A moment hierarchy for spins 3/2 on a decagonal antiprism

All 20 sites have spin s = 3/2. H = Σ J Sᵢ·Sⱼ over 40 bonds:
J = 1 on the path 1–2–…–20, 1–10, 1–11, 1–12, 2–12, 2–13, 3–13, 3–14, 4–14, 4–15, 5–15, 5–16, 6–16, 6–17, 7–17, 7–18, 8–18, 8–19, 9–19, 9–20, 10–20, 11–20
It has 1.1×10¹² states and 40 site symmetries. Enclose its ground-state energy E₀.

Bounds are rounded outwards (lower ones down, upper ones up), and μ is rounded up. Gaps and percentages come from the printed bounds.

Luttinger–Tisza. The matrix J has det(x − J) = x(x + 2)²(x + 1)⁴(x − 4)(x² − 5)²(x⁴ − 2x³ − 6x² + 2x + 1)². Its lowest eigenvalue is about −2.2361 (2-fold), so J + μ ⪰ 0 for μ = 2.237. Then H + ½Σ μSᵢ² is a sum of squares, and E₀ ≥ −½Σ μ s(s+1) = −½(20×2.237×3.75) ≥ −83.888. With s² instead, unentangled states have ⟨H⟩ ≥ −50.333.

Or split H into solvable pieces and their symmetry images, and add up the minima. S(A) sums the spins on the sites A:
  0.25 S₁·S(2,10) ≥ −0.25×(3/2)×(3 + 1) = −1.5 [20 images]
  0.25 S(1,2,12)² ≥ 0.25×(1/2)×(3/2) = 0.1875 [20 images]
Pairs in several pieces get their full J: 0.5 + 2×0.25 = 1 on 1–2; 2×0.5 = 1 on 1–11 (and pairs equivalent by symmetry). Subtract the squares' s(s+1) terms, 15×3.75 = 56.25. So E₀ ≥ −20×1.5 + 20×0.1875 − 56.25 = −82.5. Luttinger–Tisza's optimum would make 0.25 S(1,2,12)² ≈ 0.14, below its minimum.

Matrix-product states of spin 0 keeping 10, 30, 100 and 300 multiplets (35 s) certify E₀ ≤ −58.925, −61.447, −62.055 and −62.124. From below, minimize ⟨H⟩ over moments that obey ⟨O†O⟩ ≥ 0 for O in a growing span of operators, and two commutator conditions that any ground state meets. Quadratics are Sᵢ·Sⱼ, Sᵢ×Sⱼ and the symmetric traceless tensors SᵢᵃSⱼᵇ (also with i = j). Gaps are relative to the best trial energy, −62.124:
  the identity and the 20 spins, which is Luttinger–Tisza with the best μ (10 moments, <0.1 s): E₀ ≥ −83.853, gap 35%
  + quadratics on the 40 bonds (116 moments, <0.1 s): E₀ ≥ −64.982, gap 4.6%
  + quadratics on 80 pairs within distance 2 (283 moments, 0.2 s): E₀ ≥ −64.507, gap 3.8%
  + quadratics on all 190 pairs (540 moments, 1 s): E₀ ≥ −64.097, gap 3.2%
  + ⟨[H, Sᵢ·Sⱼ×Sₖ]⟩ = 0 (540 moments, 1 s): E₀ ≥ −64.063, gap 3.1%
  + ⟨[O†, [H, O]]⟩ ≥ 0 (540 moments, 5 s): E₀ ≥ −63.722, gap 2.6%
  + Sᵢ(Sⱼ·Sₖ) and Sᵢ·Sⱼ×Sₖ on connected sites (1985 moments, 16 s): E₀ ≥ −62.717, gap 0.95%
So −3.1359 ≤ E₀/20 ≤ −3.1062. Entanglement gains at least −50.333 + 62.124 = 11.791, and the enclosure's width, 0.593, is 5.0% of that.

The quadratics gain 19.756 in reaching −64.097. That bound falls to −66.210 (11% of the gain lost) without Sᵢ·Sⱼ, falls to −75.940 (60% of the gain lost) without Sᵢ×Sⱼ and falls to −64.124 (under 1% of the gain lost) without the tensors.

Uncertified mean ⟨Sᵢ·Sⱼ⟩ in the last relaxation (trial state in brackets), for 150 of the 190 pairs:
  distance 1: −2.32 (−2.27) on 20 pairs like 1–2, −0.81 (−0.84) on 20 pairs like 1–11
  distance 2: 0.76 (0.68) on 20 pairs like 1–3, 1.52 (1.56) on 20 pairs like 1–13
  distance 3: 0.31 (0.40) on 20 pairs like 1–4, −1.69 (−1.74) on 20 pairs like 1–14
  distance 4: −1.07 (−1.19) on 20 pairs like 1–5
  distance 5: 1.33 (1.45) on 10 pairs like 1–6
The pieces' gap of 33% arises as the trial state's unrounded correlations give 0.25 S₁·S(2,10) ≈ −1.13 against −1.5 and 0.25 S(1,2,12)² ≈ 0.84 against 0.1875.

With ⟨H⟩ at most the trial energy, quadratics and commutators certify that in any ground state ⟨Sᵢ·Sⱼ⟩, averaged over the 20 pairs like 1–11, is in [−1.12, −0.43], out of [−3.75, 2.25]. Likewise S(S+1) ≤ 10.3, so the total spin is at most 2.